The mixture A₄B₂C in a three-dimensional trap, with Coulomb forces

Four bosons A of mass 3, two bosons B of mass 6 and one particle C of mass 1 move in ℝ³, each with p²/2m + ½mx² (ħ = ω = 1). A pair at distance r has V = 2.25/r for AA, V = 1.5/r for AB, V = 0.75/r for AC, V = 1/r for BB and V = 0.5/r for BC. E is the ground-state energy.

Bounds, including those on the pairs' levels, are rounded outwards (lower ones down, upper ones up). The gap and its percentage come from the printed numbers.

The total mass is 12 + 12 + 1 = 25. Post's identity makes H − 3/2 a sum of pair terms ½wp² + ½kr² + V, with k = mm′/25 and w = (m + m′)²/(25mm′). Bazley's projection certifies their levels.
pair | number | k | w | √(wk) | first order | level ≥
AA | 6 | 9/25 | 4/25 | 0.2400 | 0.3600 + 3.1094 | 2.0449
AB | 8 | 18/25 | 9/50 | 0.3600 | 0.5400 + 2.3937 | 2.0851
AC | 4 | 3/25 | 16/75 | 0.1600 | 0.2400 + 0.7329 | 0.7561
BB | 1 | 36/25 | 4/25 | 0.4800 | 0.7200 + 1.9544 | 2.1321
BC | 2 | 6/25 | 49/150 | 0.2800 | 0.4200 + 0.5223 | 0.8545
So E ≥ 1.5 + 6 × 2.0449 + 8 × 2.0851 + 4 × 0.7561 + 2.1321 + 2 × 0.8545 = 37.3157.

The internal kinetic energy of A₄ and B₂ can be reshared, since any normalized mix of pᵢ − P/N, pⱼ − P′/N′ and two species' relative momentum is conjugate to r, with P and P′ their total momenta. A share s from N bosons of total mass M gives like pairs w = 4s/M, and n unlike pairs √w = Σ√(s(N − 1)²/Mn) + √((M + M′)²/25MM′n). A gives 0.464 (was 12/25) to AA, 0.493 (was 12/25) to AB and 0.043 (was 1/25) to AC; B gives 0.458 (was 12/25) to AB, 0.492 (was 12/25) to BB and 0.05 (was 1/25) to BC (1.1 s to optimize).
pair | w, rounded down | √(wk) | first order | level ≥
AA | 0.464 × 1/3 ≥ 0.15466 | 0.23596 | 0.3539 + 3.1359 | 2.0412
AB | [√(0.493 × 3/32) + √(0.458 × 1/96) + √(1/50)]² ≥ 0.18103 | 0.3610 | 0.5415 + 2.3902 | 2.0861
AC | [√(0.043 × 3/16) + √(169/1200)]² ≥ 0.21628 | 0.1611 | 0.2417 + 0.7304 | 0.7572
BB | 0.492 × 1/3 ≥ 0.16400 | 0.48596 | 0.7289 + 1.9424 | 2.1378
BC | [√(0.05 × 1/24) + √(169/600)]² ≥ 0.33219 | 0.28236 | 0.4235 + 0.5202 | 0.8570
Now E ≥ 1.5 + 6 × 2.0412 + 8 × 2.0861 + 4 × 0.7572 + 2.1378 + 2 × 0.8570 = 37.3166.

From above take exp(−½Σar²), with a = 0.017 for AA, 0.32 for AB, 0.044 for AC, 0.62 for BB and 0.18 for BC. A pair has ⟨r²⟩ = (3/2)R and ⟨1/r⟩ = 2/√(πR), where R is its resistance in a network of conductances a. Modes within A have stiffness 4 × 0.017 + 2 × 0.32 + 1 × 0.044 = 0.752 and within B have stiffness 4 × 0.32 + 2 × 0.62 + 1 × 0.18 = 2.7. Energies are rounded up.
pair | R | (3/4)a(1/m + 1/m′) | (3/4)kR | ⟨V⟩ | all such pairs
AA | 2/0.752 ≈ 2.6596 | 0.0085 | 0.7181 | 1.5568 | 13.7004
AB | (3/4)/0.752 + (1/2)/2.7 + 1/2.678 ≈ 1.5559 | 0.1200 | 0.8402 | 1.3570 | 18.5376
AC | (3/4)/0.752 + 1/0.49162 ≈ 3.0314 | 0.0440 | 0.2729 | 0.4861 | 3.2120
BB | 2/2.7 ≈ 0.7407 | 0.1550 | 0.8000 | 1.3111 | 2.2661
BC | (1/2)/2.7 + 1/0.5246784 ≈ 2.091115 | 0.1575 | 0.3765 | 0.3902 | 1.8484
With the centre of mass, E ≤ 41.0645.

So 37.3166 ≤ E ≤ 41.0645. The gap 3.7479 is 15% of the trial state's Σ|⟨V⟩| = 24.2, and resharing gained little. Gaussians of the unrounded widths overshoot the reshared levels by totals of 1.6639 for AA, 1.5869 for AB, 0.2212 for AC, 0.1394 for BB and 0.0577 for BC, leaving 0.0788 for the trial state's extra kinetic energy and rounding.

Scaling every V gives:
V for AB | A's share to AB | Post | reshared | upper
0.3/r | 0.532 | 17.862 | 17.869 | 18.311
6/r | 0.485 | 83.375 | 83.375 | 97.409